Cutting a C₁₃H₁₃ radical with one hexagon into fragments: lower bounds in the Hubbard model

The molecule is C₁₃H₁₃, with the SMILES [CH2]C(=C)C=Cc1cccc(C=C)c1. Its 13 carbons, numbered in that order, have one π orbital each, and the 13 bonds are 1–2–3, 4–5–…–12, 2–4, 6–13 and 10–13. The Hamiltonian is H = −t Σ hᵢⱼ + U Σ nᵢ↑nᵢ↓, where hᵢⱼ = Σσ (c†ᵢσ cⱼσ + h.c.) hops along a bond. Here t = 1 and U = 6, so energies are in units of t.

We bound E₀, the lowest energy of this finite lattice model with 13 π electrons, using interacting pieces of at most six atoms.

Bounds are rounded outwards (lower ones down, upper ones up, after a tiny safety margin that can shift even round values). Gaps and percentages come from the printed numbers.

From above, the best determinant found gives −4.188 and a matrix-product state of bond dimension 200 gives E₀ ≤ −5.417, with a hopping energy of −9.98. For a lower bound, put xᵢ = nᵢ − 1 and qᵢ = xᵢ²/2. Since Σxᵢ = 0, the on-site terms equal 6Σqᵢ. If H is cut into pieces, E₀ is at least the sum of their lowest eigenvalues, each taken over all electron numbers N and spins S (Anderson's bound).

Start with the bonds. Each term is shared equally among those of the 13 pieces that contain it. Like pieces share a row.

piece | how many | N, S | energy ≥
−h₁₂ + 6q₁ + 2q₂ | 2 | 2, 0 | −0.82843
−h₂₄ + 2q₂ + 3q₄ | 7 | 2, 0 | −1.10850
−h₄₅ + 3(q₄ + q₅) | 3 | 2, 0 | −1.00001
−h₁₁,₁₂ + 3q₁₁ + 6q₁₂ | 1 | 2, 0 | −0.76040

So E₀ ≥ −2×0.82843 − 7×1.10850 − 3×1.00001 − 0.76040 = −13.17679. The pieces' ground states disagree: ⟨q₁₁⟩ is 0.063 in {11, 12} but 0.117 in {10, 11} (the symmetry-averaged trial state has 0.058). Moving a little of a term to the piece where it contributes the higher energy raises the sum.

The next table tunes the shares, then adds a free-electron piece that spans the whole graph (its minimum is −Σ|one-electron levels|), and then lets overlapping pieces trade terms Sᵢ·Sⱼ, xᵢxⱼ and longer hops that cancel in the sum. A piece that lies inside a larger one is dropped. A linking piece is a bond that those rings miss, with its neighbours if that makes at most six.

pieces | how many | atoms in each | equal | tuned | free piece | trades | gap/hopping energy | seconds
bonds | 13 | 2 | −13.177 | −13.001 | −11.369 | −11.369 | 60% | 3.4
stars (an atom and its neighbours) | 10 | 3–4 | −7.670 | −6.399 | −6.399 | −6.295 | 8.8% | 3.6
connected triples | 16 | 3 | −8.486 | −7.335 | −7.335 | −7.260 | 18% | 5.4
hexagons with linking pieces | 5 | 4–6 | −6.785 | −5.855 | −5.855 | −5.729 | 3.1% | 10
connected sets of four | 20 | 4 | −8.082 | −6.214 | −6.213 | −5.984 | 5.7% | 22
bonds with all their neighbours | 10 | 4–5 | −7.422 | −5.963 | −5.963 | −5.833 | 4.2% | 16

For the hexagons with linking pieces, the three steps remove 68%, 0% and 9% of the equal shares' gap.

Here is a whole certificate on the hexagons with linking pieces, with the shares from the column “tuned” rounded. One piece is left with no terms. A piece's slack is its mean in the trial state less its bound.

piece | copies | N, S | energy ≥ | slack
−(h₁₂ + h₂₃ + h₂₄) − 0.4h₄₅ + 6(q₁ + q₂ + q₃) + 5.4q₄ − 0.3q₅ | 1 | 4, 1 or 6, 1 | −1.432 | 0.052
−0.6(h₄₅ + h₆,₁₃) − h₅₆ − 0.5h₆₇ + 0.6q₄ + 6.3q₅ + 5.7q₆ + 0.4q₇ + 0.8q₁₃ | 1 | 5, 1/2 | −1.255 | 0.185
−0.5(h₆₇ + h₁₀,₁₃) − 0.4h₆,₁₃ − (h₇₈ + h₈₉) − 0.6h₉,₁₀ + 0.3q₆ + 5.6q₇ + 6(q₈ + q₉) + 1.3q₁₀ + 4.5q₁₃ | 1 | 6, 0 | −1.822 | 0.125
−0.4h₉,₁₀ − (h₁₀,₁₁ + h₁₁,₁₂) − 0.5h₁₀,₁₃ + 4.7q₁₀ + 6(q₁₁ + q₁₂) + 0.7q₁₃ | 1 | 5, 1/2 | −1.369 | 0.098

So E₀ ≥ −1.432 − 1.255 − 1.822 − 1.369 = −5.878. The slacks add up to 0.460, which is this certificate's gap up to rounding, and 40% of that lies in the piece on {4, 5, 6, 7, 13}. The best entry in the table of all the cuts gives −5.729 ≤ E₀ ≤ −5.417.